A Schur complement for the spin-1/2 XXZ model on a sawtooth ring of four triangles

The bonds ⟨ij⟩ are 1–2, 1–3, 1–7, 1–8, 2–3, 3–4, 3–5, 4–5, 5–6, 5–7, 6–7, 7–8. H = Σ J [Δ SᵢᶻSⱼᶻ − SᵢˣSⱼˣ − SᵢʸSⱼʸ], in the sector whose total Sᶻ is N below its maximum. Enclose the lowest eigenvalue E₀ for
  (a) N = 4; J = 4; Δ = 1
  (b) N = 4; J = 4; Δ = 3

Bounds, including intermediate ones, are rounded outwards (lower ones down, upper ones up). Percentages come from the rounded numbers as printed.

(a) No off-diagonal element is positive, so by Perron–Frobenius some ground state is nonnegative and has every symmetry. Up to the site permutations (1 3 5 7)(2 4 6 8) and (1 3)(4 8)(5 7), and flipping all spins, the amplitudes (with their weights) are ψ₁ on ↓↓↓↓↑↑↑↑ (8), ψ₂ on ↓↓↓↑↓↑↑↑ (16), ψ₃ on ↓↓↓↑↑↓↑↑ (8), ψ₄ on ↓↓↑↓↓↑↑↑ (8), ψ₅ on ↓↓↑↓↑↓↑↑ (16), ψ₆ on ↓↓↑↓↑↑↓↑ (8), ψ₇ on ↓↓↑↑↓↓↑↑ (4), ψ₈ on ↓↑↓↑↓↑↓↑ (2). The weight w counts the configurations that share an amplitude. H is symmetric for the squared norm Σ wψ², and ⟨H⟩ = Σ wψ(Hψ)/Σ wψ². On the amplitudes, H acts as
  (Hψ)₁ = 4ψ₁ − 4ψ₂ − 4ψ₄
  (Hψ)₂ = −2ψ₁ − 2ψ₂ − 2ψ₃ − 2ψ₄ − 2ψ₅ − 2ψ₆
  (Hψ)₃ = −4ψ₂ − 4ψ₅ − 4ψ₇
  (Hψ)₄ = −4ψ₁ − 4ψ₂ − 4ψ₄ − 4ψ₅ − 4ψ₆
  (Hψ)₅ = −2ψ₂ − 2ψ₃ − 2ψ₄ − 6ψ₅ − 4ψ₆ − 2ψ₇ − 2ψ₈
  (Hψ)₆ = −4ψ₂ − 4ψ₄ − 8ψ₅ − 4ψ₆
  (Hψ)₇ = −8ψ₃ − 8ψ₅ − 4ψ₇
  (Hψ)₈ = −16ψ₅ − 4ψ₈

Single out ψ₅, which has the lowest diagonal entry. Call its index a, and write Hₐₖ for the coefficient of ψₖ in (Hψ)ₐ. The block Q of the other amplitudes has no positive off-diagonal element. So for any positive vector u, it exceeds the diagonal matrix of the ratios dₖ = (Qu)ₖ/uₖ by a sum of squares. Eliminating those amplitudes then proves H ≥ E, if E is below every dₖ and Σₖ HₐₖHₖₐ/(dₖ − E) ≤ Hₐₐ − E. With u = (1, …, 1) the ratios are −4, −10, −8, −16, −12, −12, −4, and E = −19.04 passes:
  4/(−10 + 19.04) + 8/(−8 + 19.04) + 8/(−16 + 19.04) + 32/(−12 + 19.04) + 16/(−12 + 19.04) + 32/(−4 + 19.04) ≤ 12.7446 ≤ −6 + 19.04 = 13.04.

With u = (8, 15, 18, 26, 32, 30, 39) the ratios are −33/2, −66/5, −10, −162/13, −73/8, −44/5, −4, and E = −17.55 passes:
  4/(−66/5 + 17.55) + 8/(−10 + 17.55) + 8/(−162/13 + 17.55) + 32/(−73/8 + 17.55) + 16/(−44/5 + 17.55) + 32/(−4 + 17.55) ≤ 11.5398 ≤ −6 + 17.55 = 11.55.

For an upper bound, ψ = (2, 4, 5, 7, 9, 9, 8, 11) has Hψ = (−36, −72, −84, −124, −160, −152, −144, −188) and ⟨H⟩ = (−576 − 4608 − 3360 − 6944 − 23040 − 10944 − 4608 − 4136)/(32 + 256 + 200 + 392 + 1296 + 648 + 256 + 242) ≤ −17.5243. Second-order perturbation theory, Hₐₐ − Σₖ HₐₖHₖₐ/(Hₖₖ − Hₐₐ), gives −6 − 1 − 4/3 − 4 − 16 − 8 − 16 ≈ −52.333, provably too low.

Hence −17.55 ≤ E₀ ≤ −17.5243, a gap of 0.19% of the trial energy's depth below the best unsymmetrized configuration (at −4). Numerically (uncertified) E₀ ≈ −17.5340, so the lower bound has 62% of the slack.

(b) Now
  (Hψ)₁ = 12ψ₁ − 4ψ₂ − 4ψ₄
  (Hψ)₂ = −2ψ₁ − 2ψ₂ − 2ψ₃ − 2ψ₄ − 2ψ₅ − 2ψ₆
  (Hψ)₃ = −4ψ₂ − 4ψ₅ − 4ψ₇
  (Hψ)₄ = −4ψ₁ − 4ψ₂ − 12ψ₄ − 4ψ₅ − 4ψ₆
  (Hψ)₅ = −2ψ₂ − 2ψ₃ − 2ψ₄ − 14ψ₅ − 4ψ₆ − 2ψ₇ − 2ψ₈
  (Hψ)₆ = −4ψ₂ − 4ψ₄ − 8ψ₅ − 12ψ₆
  (Hψ)₇ = −8ψ₃ − 8ψ₅ − 12ψ₇
  (Hψ)₈ = −16ψ₅ − 12ψ₈

Single out ψ₅. With u = (1, …, 1) the ratios are 4, −10, −8, −24, −20, −20, −12, and E = −26.81 passes:
  4/(−10 + 26.81) + 8/(−8 + 26.81) + 8/(−24 + 26.81) + 32/(−20 + 26.81) + 16/(−20 + 26.81) + 32/(−12 + 26.81) ≤ 12.7194 ≤ −14 + 26.81 = 12.81.

With u = (1, 3, 3, 6, 8, 7, 10) the ratios are −24, −14, −40/3, −20, −33/2, −108/7, −12, and E = −24.8 passes:
  4/(−14 + 24.8) + 8/(−40/3 + 24.8) + 8/(−20 + 24.8) + 32/(−33/2 + 24.8) + 16/(−108/7 + 24.8) + 32/(−12 + 24.8) ≤ 10.7975 ≤ −14 + 24.8 = 10.8.

For an upper bound, ψ = (1, 3, 4, 8, 11, 10, 9, 14) has Hψ = (−32, −74, −92, −196, −270, −252, −228, −344) and ⟨H⟩ = (−256 − 3552 − 2944 − 12544 − 47520 − 20160 − 8208 − 9632)/(8 + 144 + 128 + 512 + 1936 + 800 + 324 + 392) ≤ −24.6974. Second-order perturbation theory gives −14 − 1/3 − 4/7 − 4 − 16 − 8 − 16 ≈ −58.905, provably too low.

Hence −24.8 ≤ E₀ ≤ −24.6974, a gap of 0.81% of the trial energy's depth below the best unsymmetrized configuration (at −12). Numerically E₀ ≈ −24.7086, so the lower bound has 89% of the slack.